Hydrogen in a hard sphere with a field gradient

In atomic units and without spin, H = ½p² − 1/r − 0.3(2z² − x² − y²) in the continuum ball r < 3, with ψ = 0 at its wall. Enclose E, the lowest level with L_z = 1 and even parity in z. Levels are counted within that sector.

Bounds are rounded outwards (lower ones and floors down, upper ones up). Gaps come from the printed numbers.

Split off U = −0.3(2z² − x² − y²), which is at least −5.4 in the ball. The rest separates, and local energies bound its first levels:
level | orbital | at least | with U = −5.4
1 | 2p | 0.481 | −4.919
2 | 4f | 2.203 | −3.197
3 | 3p | 2.516 | −2.884
4 | 6h | 4.398 | −1.002
5 | 5f | 5.405 | 0.005
6 | 4p | 5.700 | 0.300
7 | 8k | 7.109 | 1.709
8 | 7h | 8.786 | 3.386

Try f = r(3 − r)Y(1, 1), where Y(ℓ, m) are normalized spherical harmonics with Condon–Shortley signs.
  (2z² − x² − y²)Y(1, 1) = r²[−(2/5)Y(1, 1) + (6√14/35)Y(3, 1)], and ⟨r²⟩ = 15/4.
With ⟨½p²⟩ = 7/6 and ⟨1/r⟩ = 7/12, E ≤ 7/6 − 7/12 + 0.45 ≤ 1.034, and the variance is 1.387. Temple's bound E ≥ ⟨H⟩ − variance/(ρ − ⟨H⟩) needs a floor ρ under level 2 but above ⟨H⟩, and −3.197 is too low.

To raise it, replace U by sU − 5.4(1 − s), so that every level rises with s. A floor ρ for one level then stays valid at larger s. There, each negative root of (H − ρ)v = μ(H − ρ)²v in a basis gives a floor ρ + 1/μ for one of the levels below (Lehmann). With 56 polynomials, and each s chosen beforehand from their Ritz values:
s | floor used | new floors, from level 1 | seconds, given the matrices
0.35 | 3.386 for level 8 | −2.940, −1.564, −0.821, 0.616, 1.696, 2.378, 3.312 | 0.004
0.5 | 3.312 for level 7 | −2.122, −0.885, 0.066, 1.294, 2.413, 3.281 | 0.003
0.65 | 3.281 for level 6 | −1.331, −0.206, 0.947, 1.969, 3.127 | 0.004
0.9 | 3.127 for level 5 | −0.094, 0.949, 2.387, 3.098 | 0.003
1 | 3.098 for level 4 | 0.366, 1.427, 2.946 | 0.003
With ρ = 1.427 as the floor for level 2, the single function f gives E ≥ 1.0333 − 1.387/0.3937 ≥ −2.5. Four orthogonal functions, each normalized, do better:
function | row of H | row of H² | coefficient
r(3 − r)Y(1, 1) | 1.033, −0.798, 0, 0 | 2.4546, −2.9247, −1.6604, 0.9347 | 15
r³(3 − r)Y(3, 1) | −0.798, 1.974, 1.174, −1.172 | −2.9247, 10.6714, 22.8892, −8.5927 | 10
r³(3 − r)(r − 9/4)Y(3, 1) | 0, 1.174, 6.381, −0.610 | −1.6604, 22.8892, 91.9324, −11.2028 | −2
r⁵(3 − r)Y(5, 1) | 0, −1.172, −0.610, 4.583 | 0.9347, −8.5927, −11.2028, 44.9708 | 1
That mixture has ⟨H⟩ ≈ 152.572/330 ≈ 0.462, ⟨H²⟩ ≈ 239.7696/330 ≈ 0.7266 and variance 0.513, so −0.07 ≤ E ≤ 0.47.

Lehmann's lower bound is Temple's for the best mixture. Here it and Ritz's upper bound use polynomials in r, x, y and z that vanish at the wall, and Δ ≈ 1.06 is the distance to level 2.
degree | functions | Lehmann from 1.427 | Ritz | gap/Δ | seconds, given the matrices
2 | 1 | −2.5 | 1.1 | 3.4 | 0.006
3 | 2 | 0.07 | 0.84 | 0.73 | 0.004
4 | 4 | 0.25 | 0.54 | 0.27 | 0.005
5 | 6 | 0.35 | 0.48 | 0.12 | 0.005
6 | 9 | 0.363 | 0.399 | 0.034 | 0.005
8 | 16 | 0.3661 | 0.3691 | 0.0028 | 0.004
10 | 25 | 0.36621 | 0.36633 | 1.1e-4 | 0.007
12 | 36 | 0.3662160 | 0.3662200 | 3.8e-6 | 0.005
15 | 56 | 0.366217938 | 0.366218019 | 7.6e-8 | 0.005
The first floor, −3.197, is below E itself.

The best function has ⟨2z² − x² − y²⟩ ≈ 3.03 (f has −1.50), and its largest weights are 0.61483 on Y(1, 1), 0.34409 on Y(3, 1), 0.03936 on Y(5, 1), 0.00168 on Y(7, 1) and 3.5e-5 on Y(9, 1) (uncertified).

Scaling the applied field:
factor | steps in s | level 2's floor before | after | lower | upper
0.1 | 1 | 1.663 | 2.143 | 0.51495 | 0.51496
0.3 | 1 | 0.583 | 1.989 | 0.56311 | 0.56312
0.7 | 5 | −1.577 | 1.642 | 0.54596 | 0.54597
1 | 5 | −3.197 | 1.427 | 0.36621 | 0.36622
1.3 | 7 | −4.817 | 0.964 | 0.00423 | 0.00424